Barta's bound for the Heisenberg model on a 16-site fragment of the honeycomb lattice

For 16 spins 1/2, H = Σ Sᵢ·Sⱼ over 15 bonds: 1–2, 2–3, 3–4, 4–6, 5–6, 5–10, 6–11, 7–8, 7–12, 9–10, 11–12, 11–13, 13–14, 14–15, 15–16. Bound the lowest energy E with total Sᶻ = 0, and the step from E to the lowest energy with Sᶻ = 1.

Bounds are rounded outwards (lower ones down, upper ones up) unless marked “about”. Errors and the step's range come from the printed bounds.

Rotating the sublattice {1,3,6,8,10,12,13,15} by π about z (Marshall) makes every exchange element −1/2, so E ≥ min Hψ/ψ for any ψ > 0 on the 12,870 configurations with 8 spins down. By Lieb–Mattis the ground state has spin (8 − 8)/2 = 0, so E is its energy. If a counts antiparallel bonds, ψ = 1 has Hψ/ψ = 3.75 − a. As a is at most 15 and averages 15×2×8×8/(16×15) = 8, −11.25 ≤ E ≤ −4.250.

Take ψ = tᵃ with t = 1.39. Exchanging an antiparallel bond's spins adds −½t^(the change in a) to the diagonal energy. The worst configuration at each a:
a | configurations | down spins of the worst | Hψ/ψ
15 | 2 | {1,3,6,8,10,12,13,15} | −3.75 − ½(4t⁻¹ + 6t⁻² + 4t⁻³ + t⁻⁴) ≥ −7.621
14 | 14 | {2,4,5,8,9,12,13,15} | −3.25 − ½(8t⁻¹ + 6t⁻²) ≥ −7.681
13 | 82 | {2,4,5,7,9,12,13,15} | −2.75 − ½(2t + 6t⁻¹ + 5t⁻²) ≥ −7.593
12 | 310 | {1,3,6,8,10,11,13,15} | −2.25 − ½(t³ + t + 1 + 5t⁻¹ + 4t⁻²) ≥ −7.622
11 | 834 | {2,3,5,8,10,12,13,15} | −1.75 − ½(t³ + t² + 2t + 4t⁻¹ + 3t⁻²) ≥ −7.665
10 | 1550 | {2,3,8,10,11,12,13,15} | −1.25 − ½(t⁴ + t² + t + 3 + 3t⁻¹ + t⁻²) ≥ −7.616
9 | 2302 | {1,4,5,6,7,9,14,15} | −0.75 − ½(t⁴ + 2t² + 2t + 2 + 2t⁻¹) ≥ −7.659
8 | 2646 | {2,3,5,7,10,12,14,15} | −0.25 − ½(2t³ + 2t² + 4t) ≥ −7.648
7 | 2342 | {1,4…8,14,15} | 0.25 − ½(t⁴ + 4t² + 2t) ≥ −6.871
6 | 1554 | {3,4,7,8,9,10,13,14} | 0.75 − ½(2t³ + 4t²) ≥ −5.800
5 | 830 | {1,2,3,9…13} | 1.25 − ½(t⁴ + 4t²) ≥ −4.481
4 | 314 | {1,2,5,6,7,8,11,12} | 1.75 − ½(2t³ + 2t²) ≥ −2.868
3 | 86 | {1…8} | 2.25 − ½(t⁴ + 2t²) ≥ −1.549
2 | 2 | {5…12} | 2.75 − ½(2t³) ≥ 0.064
1 | 2 | {1…6,9,10} | 3.25 − ½(t⁴) ≥ 1.383
So E ≥ −7.681. Raising t worsens the row a = 11, and lowering it a = 14. Numerically, those values of a hold 19% and 14% of the true state's weight.

For comparison, H is the sum of the stars of 1, 2 and 3 bonds around {1,3,6,8,10,12,13,15}, with the minima −(1 + 2)/4, −(2 + 2)/4 and −(3 + 2)/4, so E ≥ −2×0.75 − 5×1 − 1.25 = −7.75.

The eigenvector certifies −6.86792 ≤ E ≤ −6.86791. Barta's and Rayleigh's bounds, each optimized, with parameters counted after symmetry and errors relative to that upper end:
  tᵃ (1 parameter): −7.673 (12%) and −6.358 (7.4%)
  a factor per bond (8 parameters, 0.1 s): −7.354 (7.1%) and −6.644 (3.3%)
  + pairs at distance 2 (16 parameters, 0.2 s): −7.293 (6.2%) and −6.734 (1.9%)
  + all pairs (56 parameters, 2 s): −6.976 (1.6%) and −6.8656 (0.034%)
Rayleigh's best t is about 1.778, and at its unrounded value Barta's bound is about −12.8.

With 7 spins down, such functions give [−6.729, −6.5586]. So by them alone the singlet–triplet gap lies between −6.729 + 6.8656 = 0.1366 and −6.5586 + 6.976 = 0.4174. That sector's eigenvector certifies [−6.56828, −6.56827], and the two eigenvectors narrow the difference to [0.29963, 0.29965].